Quantum energy of a crystal with the simple cubic structure at T = 1/8

An infinite crystal has lattice vectors (1, 0, 0), (0, 1, 0) and (0, 0, 1), with A of mass 1 at (0, 0, 0). Each pair along a unit vector n has energy ½κ(n·(u − u′))² in its displacements, with κ = 6 at distance 1 and κ = 1 at distance √2. With ħ and Boltzmann's constant 1, bound W, the excess of the quantum over the classical mean energy per mode.

Bounds are rounded outwards (lower ones down, upper ones up), and the gaps between them come from the printed numbers.

W is the mean of g = T(y coth y − 1), y = 4√x, over the eigenvalues x = ω² of D, the matrix of force constants. As a sum of 2Tx/(x + ν²) over Matsubara frequencies ν, g(x) has derivatives of alternating sign. Since (a − b)² ≤ 2a² + 2b² for each spring, x is at most twice the highest ω² of one atom with the rest clamped, so x ≤ 32.

Each site has six springs of 6 and twelve springs of 1, so its own block of D has eigenvalues 16, 16, 16 and it adds to tr D² 3×16² + 6×36 + 12×1 = 996.

For k = 0, 1, …, the moments mₖ = ⟨xᵏ⟩ begin 1, 16, 332, 7746, 191791, 4917961, 129108137, 13795387047/4. The means of (32 − x)xᵏ begin 16, 180, 2878, 56081, 1219351, 28266615.

A Gauss, Radau or Lobatto rule replaces the spectrum by a few weighted nodes with the same moments up to order K, fixing none, one or both ends of x's range as nodes. The others are the roots of a polynomial that is orthogonal under the weight which vanishes at those ends. The rule integrates a Hermite interpolant of g, whose remainder has one sign, so rules with a node at 0 give lower bounds and the others upper bounds.
K = 1: Lobatto gives (1/2) g(0) + (1/2) g(32), so W ≥ 1.351.
   Gauss gives g(16), so W ≤ 1.876.
K = 2: Radau gives (19/83) g(0) + (64/83) g(83/4), so W ≥ 1.659.
   Radau gives (64/83) g(45/4) + (19/83) g(32) ≈ 1.197 + 0.619, so W ≤ 1.816.
K = 3: Lobatto gives (853/5756) g(0) + 0.70313 g(1439/90) + (857/5764) g(32) ≈ 0 + 1.3179 + 0.4019, so W ≥ 1.719.
   Gauss, from the roots of 38x² − 1217x + 6856, gives 0.5008 g(7.295) + 0.4992 g(24.73) ≈ 0.614 + 1.179, so W ≤ 1.793.
K = 4: Radau, from the roots of 1714x² − 62123x + 459262, gives 0.07478 g(0) + 0.5119 g(10.35) + 0.4133 g(25.90) ≈ 0 + 0.759 + 1.000, so W ≥ 1.759.
   Radau, from the roots of 1706x² − 47407x + 226462, gives 0.4145 g(6.129) + 0.5102 g(21.66) + 0.07525 g(32) ≈ 0.4613 + 1.1235 + 0.2034, so W ≤ 1.789.
K = 5: Lobatto, from the roots of x² − 32.059x + 201.03, gives 0.050340 g(0) + 0.45127 g(8.552) + 0.44836 g(23.51) + 0.050030 g(32) ≈ 0 + 0.603 + 1.031 + 0.135, so W ≥ 1.769.
   Gauss, from the roots of 39248x³ − 1879842x² + 25162663x − 82510072, gives 0.3058 g(4.872) + 0.3850 g(15.92) + 0.30922 g(27.104) ≈ 0.2993 + 0.7199 + 0.7663, so W ≤ 1.786.

Gaps are relative to the last row's midpoint, W ≈ 1.78, and some odd K are skipped.
K | W ≥ | W ≤ | gap/W
6 | 1.7763 | 1.7845 | 0.46%
7 | 1.7788 | 1.7839 | 0.29%
8 | 1.7805 | 1.7835 | 0.17%
10 | 1.7818 | 1.7832 | 0.079%
12 | 1.78236 | 1.78297 | 0.034%
These rules and 12 exact moments took 0.2 s. The Wigner–Kirkwood series begins with about 10.667 − 236.09 + 8393.5 − 332519 ≈ −324351, with growing terms. Over a range of T, K = 8 gives:
T | W ≥ | W ≤
1/2 | 1.418682 | 1.418747
1/4 | 1.6575 | 1.6588
1/8 | 1.7805 | 1.7835
1/16 | 1.8420 | 1.8460
1/32 | 1.8727 | 1.8773

The derivatives of √x alternate too, so the K = 12 rules put the zero-point energy per mode at 1.9066 ≤ ⟨ω⟩/2 ≤ 1.9080.